Weighted clusters for the spin-1 bilinear-biquadratic model on the kagome lattice with centred triangles, J = (−1, −1), b = 1.5

Spins 1 sit on the infinite kagome lattice with centred triangles. Its 2D cell has five sites (A1 to A3, B1, B2), and A2(0,1) is A2 shifted by (0,1) cells. Each cell's twelve bonds form two symmetry classes:
class 1, J₁ = −1: A1–A2, A1–A2(0,1), A1–A3, A1–A3(−1,1), A2–A3, A2–A3(−1,0) (making a connected net)
class 2, J₂ = −1: A1–B1, A1–B2(0,1), A2–B1, A2–B2, A3–B1, A3–B2(1,0) (spokes, making a connected net)
H = Σ J [Sᵢ·Sⱼ + b (Sᵢ·Sⱼ)²] counts each bond once, with b = 1.5 and ħ = 1. Bound the ground-state energy per site, e.

Bounds are rounded outwards (lower ones down, upper ones up), and a tiny safety margin can shift even round values. Gaps and percentages come from the printed numbers.

Let c₁, c₂ be the means of ⟨S·S⟩ over each class and q₁, q₂ those of ⟨(S·S)²⟩ over each class. Then e = −1.2 c₁ − 1.2 c₂ − 1.8 q₁ − 1.8 q₂. One bond has S·S = −2, −1, 1 at total spin 0, 1, 2, with levels −4, −0.5, −2.5. Term by term, e ≥ −(12/5) × 4 = −9.6000.

Any state bounds e from above. These repeat a unit along the given cell vectors, perhaps with commuting or disjoint gates on top, so that interval arithmetic can evaluate them on the infinite lattice.
optimized unit | repeated by | e ≤
five unentangled spins | (1,0) (0,1) | −7.2 + 10⁻⁶
two 10-site clusters | (2,−2) (1,1) | −7.3007
two 10-site clusters joined by four 3-site gates | (2,−2) (1,1) | −7.3377

For Anderson's cluster bound, spread one cell's total couplings, −6 for c₁, −6 for c₂, −9 for q₁ and −9 for q₂, over the matching terms in a cluster, to make an operator W. Averaged over its symmetry copies, ⟨W⟩ = 5e in the ground state, so e ≥ λ/5 for its lowest eigenvalue λ. The weights can be tuned, and other terms added with weights that cancel over equivalent places, since neither changes that average. These are six of 37 clusters tried with tuned weights, each the best trade-off of bound and simplicity in its size range, except IV, picked as a weaker contrast:
I, B1 with its three neighbours: B1, A1, A2, A3
II, B1 with its three neighbours and one further site: B1, A1, B2(0,1), A2, A3
III, A1 with its six neighbours: A1, B1, B2(0,1), A2, A3, A2(0,1), A3(−1,1)
IV, B1 with its three neighbours and three further sites: B1, A1, A2, A3, B2, B2(1,0), B2(0,1)
V, B1 with its three neighbours and four further sites: B1, A1, A2, A3, B2, B2(1,0), A2(1,0), A3(−1,0)
VI, B1 with its three neighbours and six further sites: B1, A1, A2, A3, A1(0,−1), A2(1,0), A2(0,1), A3(−1,0), A1(1,−1), A3(−1,1)

The table has certified lower bounds on e, with the number of free weights in brackets. The gap is from a row's best bound to the best trial state's energy, relative to 2.5377, that state's depth below the infinite-temperature energy −4.8.
cluster | sites | bonds by class | equal weights | tuned weights | added pair terms | added four-site terms | gap | seconds
I | 4 | 3+3 | −8.0001 | none free | none free | none free | 26% | <0.1
II | 5 | 3+4 | −7.7619 | −7.7023 (6) | none free | −7.7023 (7) | 14% | 0.1
III | 7 | 6+6 | −7.6497 | −7.5681 (4) | none free | −7.5681 (5) | 9.1% | 0.3
IV | 7 | 3+6 | −7.6299 | −7.6017 (2) | none free | none free | 10% | 0.1
V | 8 | 5+7 | −7.6789 | −7.5736 (10) | −7.5724 (14) | −7.5721 (29) | 9.2% | 2
VI | 10 | 12+3 | −7.6845 | −7.5336 (4) | none free | not run | 7.7% | 21
On VI, tuned weights close 44% of the gap from −7.6845 and added pair terms none.

Number the sites of III from 1 to 7. Each row's terms share its weight evenly.
for | terms | equal weight | mean in a ground state of that W | tuned weight
c₁ | 1–4, 1–5, 1–6, 1–7 | −4 | −0.309 | −9.3
c₁ | 4–5, 6–7 | −2 | −0.545 | 3.3
c₂ | 1–2, 1–3 | −2 | −0.309 | −5.3
c₂ | 2–4, 2–5, 3–6, 3–7 | −4 | −0.545 | −0.7
q₁ | 1–4, 1–5, 1–6, 1–7 | −6 | 2.274 | −12.3
q₁ | 4–5, 6–7 | −3 | 2.545 | 3.3
q₂ | 1–2, 1–3 | −3 | 2.274 | −7.5
q₂ | 2–4, 2–5, 3–6, 3–7 | −6 | 2.545 | −1.5
Equal weights let q₂ be 2.274 on 1–2 but 2.545 on the equivalent 2–4. Tuning gives these two terms the weights −3.8 and −0.38, and both means become 2.370 in a mixture of the tuned W's lowest states. For total Sᶻ = 0, 1, 2, 3, 4, W's lowest levels are −37.8416, −37.8410, −37.4901, −36.7030, −35.2373, and no other sector goes below the least of them. With these rounded weights, interval Cholesky factorization proves W ≥ −37.8417, so e ≥ −7.5684. The table's −7.5681 comes from a separate certificate, with the weights tuned to seven decimals.

The best lower bound is the table's entry for VI with tuned weights, whose certificate isn't printed. So −7.5336 ≤ e ≤ −7.3377, which is 0.1377 to 0.3336 below the unentangled state's −7.2.
uncertified mean | optimum of cluster VI | best trial state | difference × coefficient in e
c₁ | −0.2695 | −0.1337 | −0.1630
c₂ | −0.3838 | −0.2634 | −0.1445
q₁ | 2.2477 | 2.0998 | 0.2662
q₂ | 2.3731 | 2.2414 | 0.2371
The last column adds up to 0.1958, which differs from cluster VI's gap of 0.1959 owing to rounding.

Retuning cluster III, without added terms, at other values of b gives these bounds, beside its uncertified means:
b | e ≥ | c₁ | c₂ | q₁ | q₂
0 | −2.4001 | 1.00 | 1.00 | 1.00 | 1.00
0.5 | −3.6001 | 1.00 | 1.00 | 1.00 | 1.00
1 | −4.8001 | 0.26 | 0.26 | 1.74 | 1.74
2 | −10.3594 | −0.27 | −0.42 | 2.26 | 2.40
2.5 | −13.1591 | −0.27 | −0.44 | 2.25 | 2.42
3.5 | −18.7684 | −0.27 | −0.46 | 2.24 | 2.44
Used as a trial state at another b, the original ground state has energy e + (−1.2 q₁ − 1.2 q₂)(b − 1.5), which can't be below that row's bound. Since e ≤ −7.3377, b = 3.5 gives 1.2 q₁ + 1.2 q₂ ≤ (−18.7684 + 7.3377)/(−2) ≤ 5.716 and b = 1 gives 1.2 q₁ + 1.2 q₂ ≥ (−4.8001 + 7.3377)/0.5 ≥ 5.075.